Stark shift of 2-aminothiazole at 80 kV/cm

Treat 2-aminothiazole (SMILES Nc1nccs1) as a rigid rotor with principal axes a, b and c, ignoring nuclear spin and any torsion or inversion (whose tunnelling can average away a component of a real dipole). Its calculated dipole (B3LYP/def2-SVPD) is 0.88 D along the a axis, 1.19 D along the b axis and 0.82 D along the c axis. With no angular momentum about the field, a state is a function of the field's direction n = (x, y, z) in the frame (a, b, c). In GHz, with its rounded rotational constants, a coupling of 0.5034 per D·kV/cm and L = −i n×∇ on the unit sphere,

H = 5.3 L_x² + 3.39 L_y² + 2.07 L_z² − 35.4x − 47.9y − 33z.

Bound its lowest eigenvalue E, and how well 80 kV/cm orients the dipole. All claims are about this model, not about experiment.

Bounds, including derived ones and any figure marked "at least", are rounded outwards (lower ones down, upper ones up), and the field term's minimum is rounded down. Gaps and percentages come from the printed bounds.

The field term alone gives E ≥ −68.0924. To use the kinetic energy, take Barta's bound E ≥ min Hψ/ψ with ψ = exp(k·n). The linear part of this local energy is (5.46k_x − 35.4)x + (7.37k_y − 47.9)y + (8.69k_z − 33)z, and the rest is −5.3(n×k)_x² − 3.39(n×k)_y² − 2.07(n×k)_z². Cancelling the linear part, with k ≈ (6.48, 6.5, 3.8), proves E ≥ −436, worse than before. The better choice k = (1.4, 1.74, 1.146) has

Hψ/ψ ≈ −27.756x − 35.076y − 23.041z − 10.719x² + 10.085xy + 10.878xz − 11.018y² + 21.137yz − 22.691z².

Add 29.21(x² + y² + z² − 1), which is zero, and complete the squares:

18.49(x + 0.2727y + 0.2941z − 0.7505)² + 16.82(y + 0.5402z − 0.8178)² + 0.01136(z − 0.7387)² − 50.88.

Done in exact fractions, this gives E ≥ −50.89.

From above, k = (1.74, 2.16, 1.4) has |⟨n⟩| = coth 2|k| − 1/(2|k|) = 0.839079, with |k| = 3.10696, and energy (0.839079/3.10696)(2.73·1.74² + 3.685·2.16² + 4.345·1.4² − 35.4·1.74 − 47.9·2.16 − 33·1.4). Hence E ≤ −47.87.

For a convergent ladder, keep the spherical harmonics up to J, and within the rest replace the field term by its minimum, about −68.0924. That lowers H and leaves only shell J + 1 coupled; higher shells lie above 2.07(J + 2)(J + 3) − 68.0924. At J = 0 the coupled levels solve E = −35.4²/[3(−62.63 − E)] − 47.9²/[3(−60.72 − E)] − 33²/[3(−59.40 − E)], and the bound is the least of all these.

J | lower | Ritz (upper) | gap/|E| | time
0 | −81 | 0 | 169% | 7 ms
1 | −71 | −35 | 75% | 7 ms
2 | −58 | −45 | 27% | 6 ms
3 | −49.0 | −47.6 | 2.9% | 7 ms
4 | −48.101 | −48.025 | 0.16% | 9 ms
5 | −48.0618 | −48.0584 | 0.0071% | 10 ms
6 | −48.06042 | −48.06030 | 0.00025% | 10 ms
7 | −48.060374 | −48.060371 | 6.2×10⁻⁶% | 20 ms

So the exponentials miss E by 5.9% from below and 0.40% from above, and the ladder passes them at J = 3 and J = 4. Second-order perturbation theory, −(35.4²/5.46 + 47.9²/7.37 + 33²/8.69)/3 = −222, is too low by at least 170. Harmonic libration about the field, with quanta 18.26 and 25.34, gives half their sum less 68.0924, or −46.29, too high by at least 1.7. Taken alone, the dipole along a gives [−22.935, −22.934], the dipole along b gives [−31.213, −31.212] and the dipole along c gives [−18.367, −18.366]; their sum is too low by at least 24.

E is concave in the field, and its slope against the relative field is −√(35.4² + 47.9² + 33²)⟨cos⟩, for the angle between dipole and field. At 79.2 and 80.8 kV/cm it is at least −47.489 and −48.6323, against at most −48.06037 midway. So (−47.489 + 48.06037)/0.01 ≤ √(35.4² + 47.9² + 33²)⟨cos⟩ ≤ (−48.06037 + 48.6323)/0.01, and for 2-aminothiazole ⟨cos⟩ lies in [0.83911, 0.83994]. The last Ritz state has ⟨n⟩ = (0.469, 0.587, 0.378), uncertified, for a dipole along (0.52, 0.703, 0.485). The next eigenvalue of this H, 5.46 above E without a field, lies in [−29.56788, −29.56780] by the last row's matrices, which is 18.4924 to 18.4926 above it.

Gaps and ratios use the printed bounds unless stated. Intermediate decimals and uncertified values are each rounded from full precision. The comparisons with E use the table's best bounds, which are tighter than the worked exponentials'.